Planar squeezing of a spin 15: bounds from sums of squares

How closely can a spin have both S_x = 14.5 and S_y = 0? The mean of (S_x − 14.5)² + 0.25 S_y² is that of H + 210.25. On the 31 states of S = 15, with [S_x, S_y] = iS_z,
H = S_x² + 0.25 S_y² − 29 S_x.
Bound the lowest eigenvalue E.

Bounds are rounded outwards (lower ones down, upper ones up). Gaps come from the printed numbers, unless stated otherwise.

A coherent state along the unit vector n has ⟨S_x²⟩ = 217.5 n_x² + 7.5, so ⟨H⟩ = 217.5 n_x² + 54.375 n_y² − 435 n_x + 9.375. At n = (1, 0, 0), E ≤ −208.125. With m the projection on the unrounded best n, the states m = 14 and 13 lie 3.63 and 9.00 above m = 15, and |⟨15|H|13⟩| ≈ 2.61. Mixing m ≥ 13 gives E ≤ −208.8256, m ≥ 11 gives E ≤ −208.9310 and m ≥ 7 gives E ≤ −208.9390.

Berezin–Lieb. H is an integral over coherent-state projectors, which resolve the identity, of a function found by S_x → 16 n_x and S_x² → 16·16.5 n_x² − 8. So E is at least that function's minimum on the sphere. The function is 264 n_x² + 66 n_y² − 464 n_x − 10. Completing squares, E ≥ −10 − 232²/264 ≥ −213.879.

Real squares. No multiple of the Casimir S_x² + S_y² + S_z² = 240 is needed. Completing each square, E ≥ 0 − 14.5² ≥ −210.250. Equality would need the sharp values S_x = 14.5 and S_y = 0, against ΔS_y ΔS_z ≥ |⟨S_x⟩|/2 = 7.25.

Complex squares are positive too, and bring in the commutators:
A = 1.012 S_x − 14.472, A†A = 1.024144 S_x² − 29.291328 S_x + 209.438784,
B = 0.012 S_z − 0.056 iS_y, B†B = 0.003136 S_y² + 0.000144 S_z² − 0.000672 S_x.
With 0.012 times the Casimir,
H + 2.88 = 1.012 S_x² + 0.262 S_y² + 0.012 S_z² − 29 S_x = A†A/1.012 + B†B/0.012 + r S_y² − 14.472²/1.012,
where r = 0.262 − 0.056²/0.012 ≈ 0.00067 > 0. So E ≥ −2.88 − 14.472²/1.012 ≥ −209.836.

Diagonalization gives E ≤ −208.939018, which is about 0.814 below the best coherent state's −208.1250. Gaps are shares of that 0.814. The ground state's unrounded moments give ⟨A†A/1.012⟩ ≈ 0.66, ⟨B†B/0.012⟩ ≈ 0.23 and ⟨r S_y²⟩ ≈ 0.0022. The best sums of squares of polynomials of degree d in the spin give these bounds, beside the (uncertified) moments of their dual solutions. Each row has its own certificate, which isn't printed, so d = 1 can beat the rounded squares above.
d | operators | E ≥ | gap | ⟨S_x²⟩ | ⟨S_y²⟩ | ⟨S_z²⟩ | ⟨S_x⟩ | time
1 | 4 | −209.834211 | 110% | 204.64 | 1.51 | 33.85 | 14.31 | 20 ms
2 | 9 | −208.939636 | 0.076% | 219.45 | 3.25 | 17.30 | 14.80 | 50 ms
3 | 16 | −208.939020 | 0.00025% | 219.47 | 3.26 | 17.27 | 14.80 | 0.1 s
exact | – | −208.939019 | – | 219.47 | 3.26 | 17.27 | 14.80 | –

For other spins, with the linear terms multiplied by S/15, the energy, that scale and each method's gap are below. The row S = 15 uses the figures above, and the others unrounded ones.
S | E ≤ | scale | Berezin–Lieb | real squares | d = 1 | d = 2
7/2 | −11.064 | 0.0684 | 2997% | 559% | 325% | ≤0.01%
15/2 | −51.829 | 0.267 | 1170% | 274% | 171% | 0.015%
15 | −208.939 | 0.814 | 607% | 161% | 110% | 0.076%
30 | −838.553 | 2.05 | 413% | 119% | 92% | 0.29%
60 | −3358.862 | 4.09 | 389% | 126% | 109% | 3.1%